Proving the ground-state spin of a seven-site cluster with 11 bonds as the repulsion varies

The seven sites have one orbital each, and the 11 bonds are 1–2–3–4–5–6, 1–4, 1–5, 2–4, 2–5, 3–5 and 4–7. The Hamiltonian is H = −Σ tᵢⱼhᵢⱼ + U Σ nᵢ↑nᵢ↓, where hᵢⱼ = Σσ (c†ᵢσ cⱼσ + h.c.) hops along a bond. The hopping tᵢⱼ is −0.5 on 1–2 and 2–3, and −1 on the other bonds.

E(S) is the finite model's lowest energy with seven electrons and total spin S. Which spin is lowest at each point of 1 ≤ U ≤ 4?

Lower bounds are rounded down, intervals where the spin is proved are rounded inwards, and those that contain a crossing outwards. Percentages come from the printed intervals.

The one-electron levels are −1.903, −1.618, −0.665, 0, 0.114, 0.618 and 3.453, so seven free electrons leave an open shell, with one in the orbital at 0. Values on a grid prove nothing in between, but each E is a minimum of functions linear in U, and so is concave. It therefore lies above the chord through any two lower bounds, between their points, and below the straight line ⟨H(U)⟩ of any one trial state, whose slope is that state's number of doubly occupied sites. The lower bounds below come from verified Cholesky factorizations (the numbers of multiplets are 784 for S = 1/2 and 392 for S = 3/2; 1.6 s in all), and the lines from the lowest state at each point, rounded upwards.

U | E(1/2) ≥ | line above E(1/2) | E(3/2) ≥ | line above E(3/2) | other spins ≥
1 | −6.6622 | −8.1863 + 1.5243U | −6.3673 | −7.499 + 1.1319U | −4.5651
2 | −5.3422 | −7.5897 + 1.1239U | −5.3318 | −7.2097 + 0.9391U | −3.8461
2.06 | −5.2754 | −7.5463 + 1.1025U | −5.2758 | −7.1863 + 0.9276U | −3.8057
2.2 | −5.1245 | −7.4437 + 1.0543U | −5.1478 | −7.1295 + 0.9009U | −3.7126
3 | −4.3781 | −6.849 + 0.8237U | −4.4866 | −6.7489 + 0.7542U | −3.2178
4 | −3.6634 | −6.135 + 0.618U | −3.8153 | −6.1887 + 0.5934U | −2.6922

The lines above E(3/2) from U = 3 and 4 meet at U ≈ 3.4838, at a height of −4.1214. The nearest rival chord, under E(1/2), is at −4.0323 there and clears both ends too, so S = 3/2 on that whole interval. Between U = 2 and 2.06, the chord under E(3/2) minus the line −7.5897 + 1.1239U above E(1/2) goes from 0.0101 to −0.001334, which gives S = 1/2 from 2 up to 2.052. Between U = 2.2 and 2.06, the chord under E(1/2) minus the line −7.1295 + 0.9009U above E(3/2) goes from 0.02302 to −0.001754, which gives S = 3/2 from 2.2 down to 2.070. The points were chosen one at a time, each near the middle of a long stretch that was still open. Using every interval's chords and the lines from its two ends, they decide this much:

point added | proved | share of the range left open
1 and 4 | S = 1/2 on (1, 1.43); S = 3/2 on (3.63, 4) | 73%
2 | S = 1/2 on (1, 2.02); S = 3/2 on (3.39, 4) | 46%
3 | S = 1/2 on (1, 2.03); S = 3/2 on (2.43, 4) | 13%
2.2 | S = 1/2 on (1, 2.049); S = 3/2 on (2.072, 4) | 0.77%
2.06 | S = 1/2 on (1, 2.056); S = 3/2 on (2.06, 4) | 0.13%

The doublet and the quartet cross somewhere in 2.056 ≤ U ≤ 2.060. At U = 2.06 their lines' slopes are 1.1025 and 0.9276, so raising U favours the quartet.